Bosons at fillings 1, 3 and 10 of the lowest Landau level, with dipolar repulsion and a contact force

Spinless bosons on the infinite plane are confined to the lowest Landau level, with ν particles per flux quantum. Lengths are in magnetic lengths. Parallel dipoles stand side by side in a frozen Gaussian transverse state with oscillator length 0.1. The net contact term is tuned to zero, and the rest falls as 1/r³. The pair potential is v(r) = 0.5 (4/√π) ∫₀^∞ s² exp(−s²r²) ds/(1 + 0.02s²)^(3/2). A contact force adds the pseudopotential V₀ = 1. We bound ε, the least interaction energy per particle less the uniform mean field, in this projected model.

Bounds are rounded outwards: lower ones and their terms down, and upper ones (the trial states' energies) up. Gaps and percentages come from the printed numbers.

The guiding centres Rⱼ have a structure factor s = ⟨|Σⱼ exp(ik·Rⱼ)|²⟩/N ≥ 0, averaged over angles and without the mean density's peak. Write x = k² and [f] = ∫s f exp(−x/2) dx. A particle has on average aₘ = 2ν − 2(−1)ᵐ + [Lₘ] ≥ 0 partners of relative angular momentum m, with Laguerre's Lₘ(x). The statistics make aₘ = 0 for odd m. With U = 1 + v̂/(4π), ε = ε₀ + [U]/2, where ε₀ = −½∫U exp(−x/2) dx = −2.718, rounded down. Since s ≥ 0, any W ≤ U has [W] ≤ [U]. A certificate is a W whose moment the constraints bound from below. Interval arithmetic proves each inequality for all x > 0.

ν = 1.
W = −0.44L₁ + 0.06L₃ = −0.38 + 0.26x + 0.18x²/2 − 0.06x³/6 ≤ U

x | 0.5 | 1 | 2 | 4 | 7.4 | 10 | 15
U | 2.827 | 2.763 | 2.678 | 2.565 | 2.440 | 2.370 | 2.266
W | −0.229 | −0.040 | 0.420 | 1.460 | 2.420 | 1.220 | −9.980

So [W] = 0.76 + 0.76ν, and ε ≥ −2.718 + 0.760 = −1.958.

ν = 3. Use the same certificate.

So [W] = 0.76 + 0.76ν, and ε ≥ −2.718 + 1.520 = −1.198.

ν = 10. Use the same certificate.

So [W] = 0.76 + 0.76ν, and ε ≥ −2.718 + 4.180 = 1.462.

From above, a condensate with one vortex in each cell of area 2π has ε = νΣU(G²) exp(−G²/2), over nonzero reciprocal vectors. The triangular lattice's first shells, of six each, have G² = 4π/√3 times 1, 3 and 4, where U = 2.445, 2.161 and 2.076. The table sums all shells, unrounded. Laughlin's 1/p state has aₘ = 0 for m < p, so its energy is at most the largest that the constraints then allow.

State | ν = 1 | ν = 3 | ν = 10
triangular vortex lattice | 0.40 | 1.18 | 3.91
square vortex lattice | 0.45 | 1.34 | 4.46
domains of Laughlin's 1/2 and a vortex lattice | 0.57 (lattice at ν = 5/4) | 1.86 (lattice at ν = 13/4) | –

Optimized lower bounds follow, first from the pair constraints up to a given m, and last with one group of them left out.

Constraints | ν = 1 | ν = 3 | ν = 10 | Time
s ≥ 0 alone | −2.72 | −2.72 | −2.72 | –
m ≤ 1 | −2.72 | −2.72 | −2.72 | 0.02 s
m ≤ 3 | −1.96 | −1.19 | 1.49 | 0.05 s
m ≤ 5 | −1.86 | −1.09 | 1.63 | 0.07 s
m ≤ 7 | −1.86 | −1.09 | 1.63 | 0.09 s
m ≤ 11 | −1.84 | −1.07 | 1.65 | 0.1 s
m ≤ 15 | −1.84 | −1.07 | 1.66 | 0.1 s
m ≤ 19 | −1.84 | −1.07 | 1.66 | 0.2 s
m ≤ 19 without the statistics' zeros | −2.72 | −2.72 | −2.72 | –
m ≤ 19 without aₘ ≥ 0 | −1.94 | −1.16 | 1.57 | –

With gaps relative to |ε₀|:
At ν = 1, −1.84 ≤ ε ≤ 0.40 (82%).
At ν = 3, −1.07 ≤ ε ≤ 1.18 (83%).
At ν = 10, 1.66 ≤ ε ≤ 3.91 (83%).

The first amplitudes at the relaxations' optima are uncertified, and 0 means under 0.0005.

m | 0 | 2 | 4 | 6
pseudopotential Vₘ | 2.79 | 0.0272 | 0.00862 | 0.00453
ν = 1: aₘ with pair constraints | 0.72 | 7.38 | 0 | 4.36
in the best trial state | 2.32 | 6.13 | 0 | 8.57
ν = 3: aₘ with pair constraints | 5.35 | 19.71 | 0 | 20.59
in the best trial state | 6.96 | 18.39 | 0 | 25.71
ν = 10: aₘ with pair constraints | 21.58 | 62.65 | 0 | 80.25
in the best trial state | 23.19 | 61.31 | 0 | 85.71